Bose–Hubbard model on the honeycomb lattice with second neighbours at filling 1

Each site of the infinite honeycomb lattice with second neighbours (short bonds to first and long bonds to second neighbours) holds any number of bosons, n = b†b. A site has 3 short bonds and 6 long bonds.
H = −Σ_short K_ij − ½ Σ_long K_ij + Σ u_i, with K_ij = b_i†b_j + h.c. and u = 2n(n − 1).
Bound e, the lowest energy per site at mean density ⟨n⟩ = 1.

Bounds and percentage ranges are rounded outwards (lower ends down, upper ends up). Gaps and other percentages come from the printed numbers.

Anderson's bound writes H as a sum of overlapping cluster Hamiltonians h, each at least its lowest level. A chemical potential handles the density: replacing u by v = u + 2.3n shifts e by 2.3. Each h conserves N = Σ n, so small N can be diagonalized (levels at or near the minimum are rounded down, to certified floors). For the tail of large N, h is bounded by a sum of one-site floors, since ±K_ij ≤ n_i + n_j.
A short bond has h = −K₁₂ + (1/6)(v₁ + v₂). On |1, 1⟩, |2, 0⟩ (symmetrized) it is [23/30, −2; −2, 43/30]. For N = 0…4 the lowest levels are 0, −0.617, −0.9276, −0.92, −0.591. For whole n the floor is (1/3)n² − 0.95n ≥ 0.7n − 59/30 on each end, so h ≥ 0.7N − 59/15, which is at least −0.4334 from N = 5 on.
A long bond has 1/2 times the h of a short bond.
So e ≥ −2.3 + 3/2 × (−0.9276) + 3 × (−0.4638) ≥ −5.083.

For the star of bonds around a site, let h be 0.54u + 1.31n at the centre, plus the mean of 0.23u + 0.79n − 1.5K over its 3 short neighbours, plus the mean of 0.23u + 0.8n − 1.5K over its 6 long neighbours. For N = 0…13 the lowest levels are 0, −0.432, −0.75, −0.997, −1.19, −1.341, −1.456, −1.539, −1.592, −1.6185, −1.6187, −1.594, −1.545, −1.472, and none is below −1.376 from there to N = 24. For whole n the floor is 1.08n² − 2.77n ≥ 0.2n − 1.89 on the centre, (23/150)n² − 0.39n ≥ 0.2n − 17/30 on each of 3 tips and (23/300)n² − (29/150)n ≥ 0.2n − 0.49 on each of 6 tips, so h ≥ 0.2N − 6.53, which is at least −1.53 from N = 25 on. The stars add up to H with u replaced by u + 2.9n, so e ≥ −2.9 − 1.6187 ≥ −4.519.

Trial states bound e from above. The best Gutzwiller product of one-site states that was found has probabilities P(0), P(1), … ≈ 0.289, 0.466, 0.205, 0.037, 0.003, <0.001, … with |⟨b⟩| = 0.98. From its unrounded amplitudes, on-site energy 1.3475 and hopping −5.7388 give e ≤ −4.391. Products of clusters of 2 sites, holding 1/3 of the short bonds, give −4.396. Those of 3 sites, holding 4/9 of the short bonds and 1/9 of the long bonds, give −4.399. Those of 4 sites, holding 1/2 of the short bonds and 1/4 of the long bonds, give −4.402.

In the table, a cluster's bonds first have equal weights within a class, each with its share of its ends. Then each u, n and bond gets its own weight. The chemical potential is optimized for every entry. Sectors up to the listed N are certified one by one, on symmetric states, which hold the lowest level by Perron–Frobenius. A 4-clique is four mutually bonded sites. Gaps from the reweighted bounds to −4.402 are relative to T = 5.74, the size of the hopping energy in the cluster product.
clusters | sites | N ≤ | states in the largest sector | e ≥ (equal) | e ≥ (reweighted) | gap | seconds
bonds | 2, 2 | 24 | 13 | −5.083 | −5.083 | 12% | 0.2
triangles | 3, 3, 3 | 8 | 25 | −4.832 | −4.831 | 7.5% | 0.2
4-cliques | 4 | 10 | 67 | −4.714 | −4.714 | 5.4% | 0.09
stars | 10 | 24 | 83762 | −4.520 | −4.519 | 2.0% | 40

Once averaged over the lattice's symmetries, a state has the same ⟨n⟩, ⟨u⟩ and ⟨K⟩ throughout each class, and reweighting exploits that. The optimum of the equally weighted stars has these uncertified averages:
part | averages | its best share of the class's u or K
α: 1 site of degree 9 | ⟨n⟩ = 1.00, ⟨u⟩ = 1.282 | 0.54
β: 3 sites of degree 1 | ⟨n⟩ = 1.00, ⟨u⟩ = 1.237 | 0.23
γ: 6 sites of degree 1 | ⟨n⟩ = 1.00, ⟨u⟩ = 1.220 | 0.23
3 short bonds α–β | ⟨K⟩ = 1.93 | 1.00
6 long bonds α–γ | ⟨K⟩ = 1.92 | 1.00
After reweighting, ⟨u⟩ = 1.257 on sites, ⟨K⟩ = 1.93 on short bonds and ⟨K⟩ = 1.92 on long bonds. Leaving the weights of n or of u unoptimized gives −4.520 or −4.520. With all weights free, also making equivalent sites agree on every P(n) up to n = 4 adds nothing visible. At the reweighted optimum (−4.519) the 10-site cluster has N = 10, and P(n) ≈ 0.276, 0.484, 0.207, 0.031, 0.002, <0.001, … on a site of degree 9, against 0.288, 0.468, 0.205, 0.036, 0.003, <0.001, … in the cluster product. Thus −4.519 ≤ e ≤ −4.402, and the Gutzwiller bound is too high by 0.19% to 2.3% of T.

With the hopping scaled by s, using reweighted 4-cliques:
s | e ≥ | Gutzwiller e ≤ | its largest |⟨b⟩|
1/4 | −0.579 | −0.379 | 0.83
1/2 | −1.859 | −1.602 | 0.94
3/4 | −3.267 | −2.971 | 0.97
5/4 | −6.179 | −5.836 | 0.98
3/2 | −7.654 | −7.295 | 0.99
2 | −10.621 | −10.238 | 0.99
As e is concave in s, the true hopping energy at s = 1 is at least (−10.621 + 4.402)/1 = −6.219 and at most (−4.402 + 0.579)/0.75 < −5.097.